Thermal correlation of the spin-½ Heisenberg antiferromagnet on the alternating chain at T = 5

The infinite alternating chain has sites A and B in each cell (x). With a bare letter meaning cell 0, the bonds of type 1 are the translates of A–B; those of type 2 are the translates of A–B(−1). Each site has Pauli matrices σ = (X, Y, Z), and H is the sum of σᵢ·σⱼ over bonds of type 1 and (1/2) σᵢ·σⱼ over bonds of type 2. Bound ⟨Z₁Z₂⟩, where spin 1 is on A and spin 2 is on B, in any equilibrium state at temperature T = 5 that has all of H's symmetries.

Bounds are rounded outwards (lower ones down, upper ones up), unless marked "about". Gaps come from the printed numbers.

In equilibrium no local operator a can lower the free energy, which gives the energy–entropy balance ⟨a†[H,a]⟩/T ≥ ⟨a†a⟩ ln(⟨a†a⟩/⟨aa†⟩). The right side is convex, and so at least its tangent (1 + t)⟨a†a⟩ − c⟨aa†⟩ whenever c ≥ eᵗ.

Number the nearby sites 3 = B(−1), 4 = A(1). Then [H, Z₁] = −2iY₁X₂ + 2iX₁Y₂ − iY₁X₃ + iX₁Y₃, and so on. Symmetry, with complex conjugation, reduces the averages needed below to m₁ = ⟨Z₁Z₂⟩, m₂ = ⟨Z₁Z₃⟩ and m₃ = ⟨Z₂Z₃⟩. Each inequality is scaled to whole numbers.

For a lower bound:
a = X₂ − X₁ − iY₁Z₂ + iZ₁Y₂ has ⟨a†a⟩ = 4 − 12m₁, ⟨aa†⟩ = 4 + 4m₁ and ⟨a†[H,a]⟩ = 16 − 48m₁ − 12m₂ + 12m₃, and with t = 1, c = 11/4 gives 31 + 127m₁ − 12m₂ + 12m₃ ≥ 0.
The positive operator (1 − X₂X₃)(1 − Y₂Y₃) gives 1 − 3m₃ ≥ 0.
Added with weights 1, 4, these make 35 + 127m₁ − 12m₂ ≥ 0. As no m exceeds 1 in size, m₁ ≥ −47/127, about −0.370.

For an upper bound:
a = X₂ − X₁ + iY₁Z₂ − iZ₁Y₂ has ⟨a†a⟩ = 4 + 4m₁, ⟨aa†⟩ = 4 − 12m₁ and ⟨a†[H,a]⟩ = −16 − 16m₁ − 12m₂ − 4m₃, and with t = −1/8, c = 23/26 gives −411 − 2251m₁ − 312m₂ − 104m₃ ≥ 0.
The positive operator (1 + X₂X₃)(1 + X₁X₃) gives 1 + m₁ + m₂ + m₃ ≥ 0.
Added with weights 1, 80, these make −331 − 2171m₁ − 232m₂ − 24m₃ ≥ 0. As no m exceeds 1 in size, m₁ ≤ −75/2171, about −0.035.

Imposing this for every a on k connected sites, at 12 equally spaced t up to ±0.6875, with stationarity and positive density matrices on k + 1 sites, is a semidefinite program. Gaps are relative to the size of a 14-site cluster's uncertified −0.23.
k | shapes of k sites | unknown averages | m₁ ≥ | m₁ ≤ | gap | time
1 | 1 | 2 | −1.000 | 0.334 | 580% | 0.2 s
2 | 2 | 3 | −0.310 | −0.193 | 51% | 0.2 s
3 | 1 | 13 | −0.260 | −0.202 | 25% | 0.3 s
4 | 2 | 26 | −0.249 | −0.215 | 15% | 10 s

At k = 4, the range is [−0.966, 0.334] without the balance inequalities, [−0.523, −0.215] with only the negative t, [−0.249, −0.157] with only the positive t, and [−0.261, −0.212] with four t up to ±0.5625. Leaving out stationarity gives [−0.250, −0.212]. At other temperatures, with the t spaced to suit, it is [−0.054, −0.051] at T = 20, [−0.112, −0.105] at T = 10, [−0.541, −0.401] at T = 5/2 and [−0.866, −0.593] at T = 5/4. At T = 5/2 the correlation is proved to be below −1/3, so the pair is entangled.